Exactly solvable pieces for the SU(3) Heisenberg model on the J₁–J₂ triangular lattice, J = (1, 3/4)

SU(3) spins, each with three colours, sit on the infinite J₁–J₂ triangular lattice. Its 2D cell has one site (A), and A(1,0) is A shifted by (1,0) cells. Each cell's six bonds form two symmetry classes:
class 1, J₁ = 1: A–A(1,0), A–A(0,1), A–A(1,−1) (first neighbours, making a connected net)
class 2, J₂ = 3/4: A–A(1,1), A–A(2,−1), A–A(1,−2) (second neighbours, making separate nets)
H = Σ J Pᵢⱼ counts each bond once, and Pᵢⱼ swaps two sites' colours. Bound the ground-state energy per site, e.

Decimal bounds are rounded outwards (lower ones down, upper ones up). Gaps and percentages come from the printed numbers.

Let pₖ be the mean of ⟨P⟩ over class k. The classes have 3 and 3 bonds per site, so e = 3p₁ + (9/4)p₂. An operator inequality on a small piece, averaged over its symmetry copies, constrains p₁ and p₂ in any state. Minimizing e under such constraints gives a lower bound. A piece's sites are numbered as listed. The sum C of all swaps within a set equals Σ (column − row) over the boxes of its Young diagram, which has at most three rows, and subsets' diagrams combine by the Littlewood–Richardson rule. Diagrams are given by row lengths, in the order of the C terms.

Single bonds allow −1 ≤ p₁, p₂ ≤ 1, so e ≥ −21/4, with the optimum p = (−1, −1).

Stars.
(a) On the six-arm star {A, A(1,0), A(−1,0), A(0,1), A(0,−1), A(1,−1), A(−1,1)}, P₁₂+P₁₃+P₁₄+P₁₅+P₁₆+P₁₇ = C(1…7) − C(2…7) has minimum −2, at [3,3,1] [3,3] (C = 1, 3), [4,2,1] [4,2] (C = 3, 5) and [5,1,1] [5,1] (C = 7, 9), and next −1. Its six bonds of class 1 give 6p₁ ≥ −2, which the last optimum's −6 violates.
(b) On the twelve-arm star {A, A(1,0), A(−1,0), A(0,1), A(0,−1), A(1,1), A(1,−1), A(−1,1), A(−1,−1), A(2,−1), A(−2,1), A(1,−2), A(−1,2)}, P₁₂+P₁₃+P₁₄+P₁₅+P₁₆+P₁₇+P₁₈+P₁₉+P₁,₁₀+P₁,₁₁+P₁,₁₂+P₁,₁₃ = C(1…13) − C(2…13) has minimum −2, at [6,6,1] [6,6] (C = 22, 24), [7,5,1] [7,5] (C = 24, 26), [8,4,1] [8,4] (C = 28, 30) and others, and next −1. Its six class-1 and six class-2 bonds give 6p₁ + 6p₂ ≥ −2, which the last optimum's −12 violates.
By (a) and (b), e = (1/8)(6p₁) + (3/8)(6p₁ + 6p₂) ≥ −1/4 − 3/4 = −1, now at p = (−1/3, 0).

Simplices.
(c) On the tetrahedron {A, A(1,0), A(0,−1), A(−1,1)}, P₁₂+P₁₃+P₁₄+P₂₃+P₂₄+P₃₄ = C(1…4) has minimum −2, at [2,1,1], and next 0, at [2,2]. Its bonds 1–2, 1–3, 1–4 (class 1) and 2–3, 2–4, 3–4 (class 2) give 3p₁ + 3p₂ ≥ −2, which the last optimum's −1 satisfies.
They gain nothing, as p = (−1/3, 0) still satisfies all 5 inequalities kept for these pieces. The others aren't listed here.

Complete multipartite pieces.
(d) On the square {A, A(1,1), A(2,−1), A(−1,2)} (opposite corners first), P₁₃+P₁₄+P₂₃+P₂₄ = C(1…4) − C(3,4) − C(1,2) has minimum −2, at [2,1,1] [2] [1,1] (C = −2, 1, −1) and [2,2] [2] [2] (C = 0, 1, 1), up to swapping like groups of sites, and next 0, for example at [2,1,1] [1,1] [1,1] (C = −2, −1, −1). Its four bonds of class 2 give 4p₂ ≥ −2, which the last optimum's 0 satisfies.
They gain nothing, as p = (−1/3, 0) still satisfies all 13 inequalities kept for these pieces. The others aren't listed here.

Pieces with weighted inner bonds.
(e) On the 8-site piece {A, A(1,0), A(0,1), A(1,1), A(−1,1), A(1,−1), A(0,−1), A(2,−1)}, 6P₁₂ + 3(P₁₃+P₁₄+P₁₅+P₁₆+P₁₇+P₁₈+P₂₃+P₂₄+P₂₅+P₂₆+P₂₇+P₂₈) + P₃₄+P₃₅+P₆₇+P₆₈ = 3C(1…8) − 3C(3…8) + C(6…8) − C(7,8) + C(3…5) − C(4,5) + 3C(1,2) has minimum −8, at [4,2,2] [4,1,1] [2,1] [2] [2,1] [2] [1,1] (C = 2, 3, 0, 1, 0, 1, −1), [4,3,1] [4,2] [2,1] [2] [2,1] [2] [1,1] (C = 4, 5, 0, 1, 0, 1, −1), [5,2,1] [5,1] [3] [2] [2,1] [2] [1,1] (C = 7, 9, 3, 1, 0, 1, −1) and others, and next −6. Its 13 class-1 and four class-2 bonds, counted with their weights, give 34p₁ + 12p₂ ≥ −8, which the last optimum's −34/3 violates.
By (b) and (e), e = (27/88)(6p₁ + 6p₂) + (3/88)(34p₁ + 12p₂) ≥ −27/44 − 3/11 = −39/44, now at p = (−2/11, −5/33).

Trial states give upper bounds.
A group of n sites, antisymmetrized in n colours, has P = −1 inside. Between groups of n and m sites with s colours in common, ⟨P⟩ = s/(nm).
Colour {A, A(−1,1)} with 1,2, {A(1,0), A(0,1)} with 1,3 and {A(1,1), A(0,2)} with 2,3, and repeat by (2,−2) and (1,2). Then p₁ = (3 × (−1) + 12 × 1/4 + 3 × 1/2)/18 = 1/12 and p₂ = 1/4, so e ≤ 13/16 = 0.8125.
Colour {A, A(1,0), A(0,1)} with 1,2,3, and repeat by (1,1) and (1,−2). Then p₁ = (3 × (−1) + 6 × 1/3)/9 = −1/9 and p₂ = 1/3, so e ≤ 5/12 < 0.4167.
Random colours have e = 7/4, and the second state gains 4/3 on that.

Each row keeps the pieces above it, except in the last column. Gaps run from the exact fractions above to the 5/12 of the second state, relative to that gain.
pieces added | inequalities kept for these pieces (the strongest for each left side) | e ≥ | gap | e ≥ from these and single bonds
single bonds | 4 | −5.2500 | 425% | −5.2500
stars | 7 | −1.0000 | 106% | −1.0000
simplices | 5 | −1.0000 | 106% | −1.7500
complete multipartite pieces | 13 | −1.0000 | 106% | −1.3750
pieces with weighted inner bonds | 145 | −0.8864 | 98% | −1.1726
The last column also rests on:
  5p₁ + p₂ ≥ −2, from equal weights on the tetrahedron {A, A(1,0), A(0,1), A(1,1)}
  12p₁ + 6p₂ ≥ −4, from equal weights on the complete multipartite graph of 1 + 2 + 2 + 2 sites {A, A(1,0), A(−1,0), A(0,1), A(0,−1), A(1,−1), A(−1,1)}
  10p₁ + 12p₂ ≥ −6, from weights 4 (1–2), 2 (1–3, 1–4, 1–5, 1–6, 2–3, 2–4, 2–5, 2–6) and 1 (3–4, 5–6) on the 6-site piece {A, A(1,1), A(1,0), A(2,−1), A(0,1), A(−1,2)}
  21p₁ + 11p₂ ≥ −6, from weights 5 (1–2), 2 (1–3, 1–4, 1–5, 1–6, 1–7, 1–8, 2–3, 2–4, 2–5, 2–6, 2–7, 2–8) and 1 (3–4, 5–6, 7–8) on the 8-site piece {A, A(1,0), A(0,1), A(1,−1), A(0,−1), A(−1,1), A(1,1), A(2,−1)}
  for simplices, e = (11/16)(3p₁ + 3p₂) + (3/16)(5p₁ + p₂) ≥ −11/8 − 3/8 = −7/4
  for complete multipartite pieces, e = (3/16)(4p₂) + (1/4)(12p₁ + 6p₂) ≥ −3/8 − 1 = −11/8
  for pieces with weighted inner bonds, e = (57/568)(10p₁ + 12p₂) + (27/284)(21p₁ + 11p₂) ≥ −171/284 − 81/142 = −333/284
Of the inequalities kept in all rows together, 161 aren't printed above, as no bound in the table needs them.

So −0.8864 ≤ e ≤ 0.4167. The second state leaves slack 10/3 in (b) and 74/9 in (e). Multiplied by 27/88 and 3/88, that is 78% and 22% of the gap of 43/33. With e ≤ 5/12, single bonds and the lettered inequalities force −0.334 ≤ p₁ ≤ 0.514; −0.500 ≤ p₂ ≤ 0.630.

With unweighted pieces alone, the bound depends on the number of colours as follows:
colours | inequalities that decide | e ≥
2 | 3p₂ ≥ 0 (triangle); 12p₁ + 6p₂ ≥ 3 (complete multipartite graph of 1 + 2 + 2 + 2 sites) | 3/4
3 | 6p₁ ≥ −2 (six-arm star); 6p₁ + 6p₂ ≥ −2 (twelve-arm star) | −1
4 | 6p₁ ≥ −3 (six-arm star); 6p₁ + 6p₂ ≥ −3 (twelve-arm star) | −3/2
5 | 6p₁ ≥ −4 (six-arm star); 6p₁ + 6p₂ ≥ −4 (twelve-arm star) | −2
6 | 6p₁ ≥ −5 (six-arm star); 6p₁ + 6p₂ ≥ −5 (twelve-arm star) | −5/2
8 | p₁ ≥ −1 (bond); 6p₁ + 6p₂ ≥ −7 (twelve-arm star) | −27/8